Temple and Schur bounds for Fe₄ as a sulfide-bridged chain

Sites 1, 4 are Fe³⁺ (s = 5/2); sites 2, 3 are Fe²⁺ (s = 2). H = Σ J Sᵢ·Sⱼ over 3 bonds (model values, cm⁻¹):
J = 170 on 1–2
J = 150 on 3–4
J = 50 on 2–3
Bound E(S), the lowest energy of total spin S, and find the ground state's spin.

Bounds are rounded outwards (lower ones down, upper ones up), and the squared elements w and the terms of Schur's sum are rounded up. Errors and differences come from the printed numbers.

With S(…) summing spins, H is H₀ = 170 S₁·S₂ + 150 S₃·S₄ plus V = 50 S₂·S₃. If S(1,2) and S(3,4) have spins a and b, H₀ has Kambe's levels ε = 85 a(a+1) + 75 b(b+1) − 2360. Also 50 S₂·S₃ ≥ −50×2×(2 + 1) = −300.

By Weyl, a sector's nth level is at least its nth ε − 300; ρ is this bound for n = 2. Its first Kambe state has ⟨H⟩ = η ≥ E, where each bond of V adds J × projection factors × the dot product of the groups it joins. V's squared elements w to other states follow from 6j symbols, and only nonzero ones are listed. Temple gives E ≥ η − Σw/(ρ − η) if η < ρ. The Schur complement gives E ≥ L if L < ρ and Σ w/(ε − 300 − L) ≤ η − L.

S = 0, 5 multiplets: (a, b) = (1/2, 1/2) at ε = −2240, (3/2, 3/2) at −1760, (5/2, 5/2) at −960, (7/2, 7/2) at 160, …
  η = −2240 + 50×(−4/3)×(−4/3)×(−3/4) = −6920/3, between −2306.67 and −2306.66, and ρ = −2060.
  To (3/2, 3/2) at −1760: w = 50²×98/9 < 27223
  Temple: E ≥ −2306.67 − 27223/246.66 ≥ −2417.1.
  Schur: L = −2389.4 works, as 27223/329.4 ≤ 82.65 ≤ 82.73.

S = 1, 13 multiplets: (a, b) = (1/2, 1/2) at ε = −2240, (1/2, 3/2) at −2015, (3/2, 1/2) at −1985, (3/2, 3/2) at −1760, …
  η = −2240 + 50×(−4/3)×(−4/3)×(1/4) = −19960/9, between −2217.78 and −2217.77, and ρ = −2315.
  To (1/2, 3/2) at −2015: w = 50²×224/81 < 6914
  To (3/2, 1/2) at −1985: w = 50²×224/81 < 6914
  To (3/2, 3/2) at −1760: w = 50²×490/81 < 15124
  Temple fails, as η ≥ ρ.
  Schur: L = −2401.5 works, as 6914/86.5 + 6914/116.5 + 15124/341.5 ≤ 79.94 + 59.35 + 44.29 = 183.58 ≤ 183.72.

S = 2, 18 multiplets: (a, b) = (1/2, 3/2) at ε = −2015, (3/2, 1/2) at −1985, (3/2, 3/2) at −1760, (1/2, 5/2) at −1640, …
  η = −2015 + 50×(−4/3)×(2/15)×(3/4) = −6065/3, between −2021.67 and −2021.66, and ρ = −2285.
  To (3/2, 1/2) at −1985: w = 50²×49/9 < 13612
  To (3/2, 3/2) at −1760: w = 50²×28/225 < 311.2
  To (1/2, 5/2) at −1640: w = 50²×64/25 = 6400
  To (3/2, 5/2) at −1385: w = 50²×98/25 = 9800
  Temple fails, as η ≥ ρ.
  Schur: L = −2333.7 works, as 13612/48.7 + 311.2/273.7 + 6400/393.7 + 9800/648.7 ≤ 279.51 + 1.14 + 16.26 + 15.11 = 312.02 ≤ 312.03. Weyl's −2315 is better.

Diagonalization certifies −2354.046 ≤ E(0) ≤ −2354.045. Errors from that upper end, relative to η − E ≈ −2306.66 + 2354.045 = 47.385, with Schur and Ritz keeping the lowest Kambe states exactly:
  Weyl: ≥ −2540 (392%)
  Temple: ≥ −2417.1 (133%)
  1 state: ≥ −2389.4 (75%), ≤ −2306.66 (100%)
  2 states: ≥ −2354.33 (0.60%), ≤ −2352.8 (2.6%)
  3 states: ≥ −2354.047 (<0.01%), ≤ −2354.041 (<0.01%)
Second-order perturbation theory, −2306.66 − 27223/480 ≈ −2363.4, is too low by 20% of η − E.

For other spins Weyl gives E(3) ≥ −2060 from (3/2, 3/2), E(4) ≥ −1685 from (3/2, 5/2), E(5) ≥ −1260 from (5/2, 5/2), and no less for the rest. That leaves S = 0 and 1 open. With every sector diagonalized, E(0) ≤ −2354.045 and any other spin has E ≥ −2304.88, so 0 is lowest, by at least 49.165 cm⁻¹.